The ground-state spin of Cr₉Ni₂ as a strip of 9 edge-sharing triangles

Sites 1, 3…9, 11 are Cr³⁺ (s = 3/2); sites 2, 10 are Ni²⁺ (s = 1). H = Σ J Sᵢ·Sⱼ over 19 bonds (model values, cm⁻¹):
J = 16 on 1–2, 2–3, 2–4, 3–4, 4–5, 5–6, 6–7, 7–8, 8–9, 8–10, 9–10, 10–11
J = 6 on 1–3, 3–5, 7–9, 9–11
J = 4 on 4–6, 5–7, 6–8
Without diagonalizing, which total spin from 1/2 to 31/2 has the least energy E(S)? M is the total Sᶻ.

Bounds are rounded outwards (lower ones down, upper ones up). Differences and the percentage come from the printed bounds.

Lieb–Mattis fails on the loop 1–2–3–1, with its 3 antiferromagnetic bonds. A best collinear state turns 2, 3, 5, 7, 9, 10 down and frustrates 2–3, 3–5, 4–6, 5–7, 6–8, 7–9, 9–10, for an energy −441 + 2×102 = −237 and |M| = 1/2. A matrix-product state certifies E(1/2) ≤ −339.26. Any sector with a lower bound above that is out.

Split H − 42M into solvable pieces, whose minima add up to a lower bound. S(A) sums the spins on the sites A, and a ⊗ b → c gives the sizes of two spins and of their sum. M′ is a piece's own M:
  10 S₁·S₂ − 15M′ is least at 3/2 ⊗ 1 → 1/2: 10×(−2.5) − 15×(1/2) = −32.5; likewise S₁₀·S₁₁
  2 S₂·S₄ is least at 1 ⊗ 3/2 → 1/2: 2×(−2.5) = −5; likewise S₈·S₁₀
  2 S₄·S₅ − 3M′ is least at 3/2 ⊗ 3/2 → 1: 2×(−2.75) − 3×1 = −8.5; likewise S₇·S₈
  8 S₅·S₆ − 8M′ is least at 3/2 ⊗ 3/2 → 0: 8×(−3.75) − 8×0 = −30; likewise S₆·S₇
  4 S₄·S(2,5) is least at 3/2 ⊗ 5/2 → 1: 4×(−5.25) = −21; likewise S₈·S(7,10)
  3 S(1,2,3)² − 13M′ is least at spin 2: 3×6 − 13×2 = −8; likewise S(9,10,11)²
  5 S(2,3,4)² − 14M′ is least at spin 1: 5×2 − 14×1 = −4; likewise S(8,9,10)²
  3 S(3,4,5)² − 15M′ is least at spin 3/2: 3×3.75 − 15×(3/2) = −11.25; likewise S(7,8,9)²
  2 S(4,5,6)² − 10M′ is least at spin 3/2: 2×3.75 − 10×(3/2) = −7.5; likewise S(6,7,8)²
  2 S(5,6,7)² − 6M′ is least at spin 1/2: 2×0.75 − 6×(1/2) = −1.5
Bonds in several pieces get their full J: 10 + 6 = 16 on 1–2, 2–3, 3–4; 10 + 4 + 2 = 16 on 2–4; 6 + 2×4 + 2 = 16 on 4–5; 8 + 2×4 = 16 on 5–6 (and bonds equivalent by symmetry). The pieces' fields total 15 + 13 = 28 on 1, 11; 15 + 14 + 13 = 42 on 2, 3, 9, 10; 15 + 14 + 10 + 3 = 42 on 4, 8; 15 + 10 + 8 + 6 + 3 = 42 on 5, 7; 2×10 + 2×8 + 6 = 42 on 6. The field missing on single spins costs at most 2×14×(3/2) = 42. Subtract the squares' s(s+1) terms, 287. The sum is −2×32.5 − 2×5 − 2×8.5 − 2×30 − 2×21 − 2×8 − 2×4 − 2×11.25 − 2×7.5 − 1.5 − 42 − 287 = −586, so at M = S, E(S) ≥ −586 + 42S. That reaches −339.26 at S ≈ 5.87, and excludes S ≥ 13/2.

A moment bound minimizes ⟨H⟩ requiring only ⟨O†O⟩ ≥ 0 for spin polynomials O of a given degree (at degree 3, scalars and vectors on connected sites), and that S² acts as S(S+1) in the moments used. Optimality adds two facts about a sector's lowest state: ⟨[H, Sᵢ·Sⱼ×Sₖ]⟩ = 0, and ⟨[O, [H, O]]⟩ ≥ 0 for O = Σ c Sᵢ·Sⱼ. Certified bounds on E(S) (costs are for S = 1/2), with a dash where one wasn't run:
S | multiplets | degree 1 (30 moments, <0.1 s) ≥ | degree 2 (820, 0.8 s) ≥ | + optimality (820, 2 s) ≥ | + degree 3 (3963, 23 s) ≥ | trial ≤
1/2 | 18,594 | −420.78 | −345.07 | −344.49 | −340.62 | −339.26
3/2 | 33,419 | −421.50 | −342.80 | −342.12 | −339.44 | −338.35
5/2 | 41,906 | −417.25 | −336.30 | – | – | –
7/2 | 43,382 | −407.59 | −324.57 | – | – | –
9/2 | 39,010 | −391.90 | −306.16 | – | – | –
11/2 | 31,099 | −369.82 | −280.02 | – | – | –
The spins not listed are already excluded.

Degree 1 removes none; degree 2 removes S = 5/2 to 11/2; optimality removes none; degree 3 removes none. E(1/2) is enclosed to 1.36 cm⁻¹ (0.40% of 339.26). The bounds don't decide between S = 1/2 and 3/2. The trial energy for S = 3/2 is 0.91 cm⁻¹ above that for 1/2, and E(3/2) is enclosed to 1.09.

Uncertified, symmetrized ⟨Sᵢ·Sⱼ⟩ at S = 1/2 in the last relaxation (trial state in brackets), for one bond of each symmetry class: −2.17 (−2.23) on 1–2, −2.21 (−2.25) on 1–3, 0.76 (0.91) on 2–3, −1.40 (−1.41) on 2–4, −2.67 (−2.78) on 3–4, 1.04 (1.35) on 3–5, −2.41 (−2.45) on 4–5, 1.17 (1.30) on 4–6, −2.80 (−2.83) on 5–6, 1.53 (1.68) on 5–7.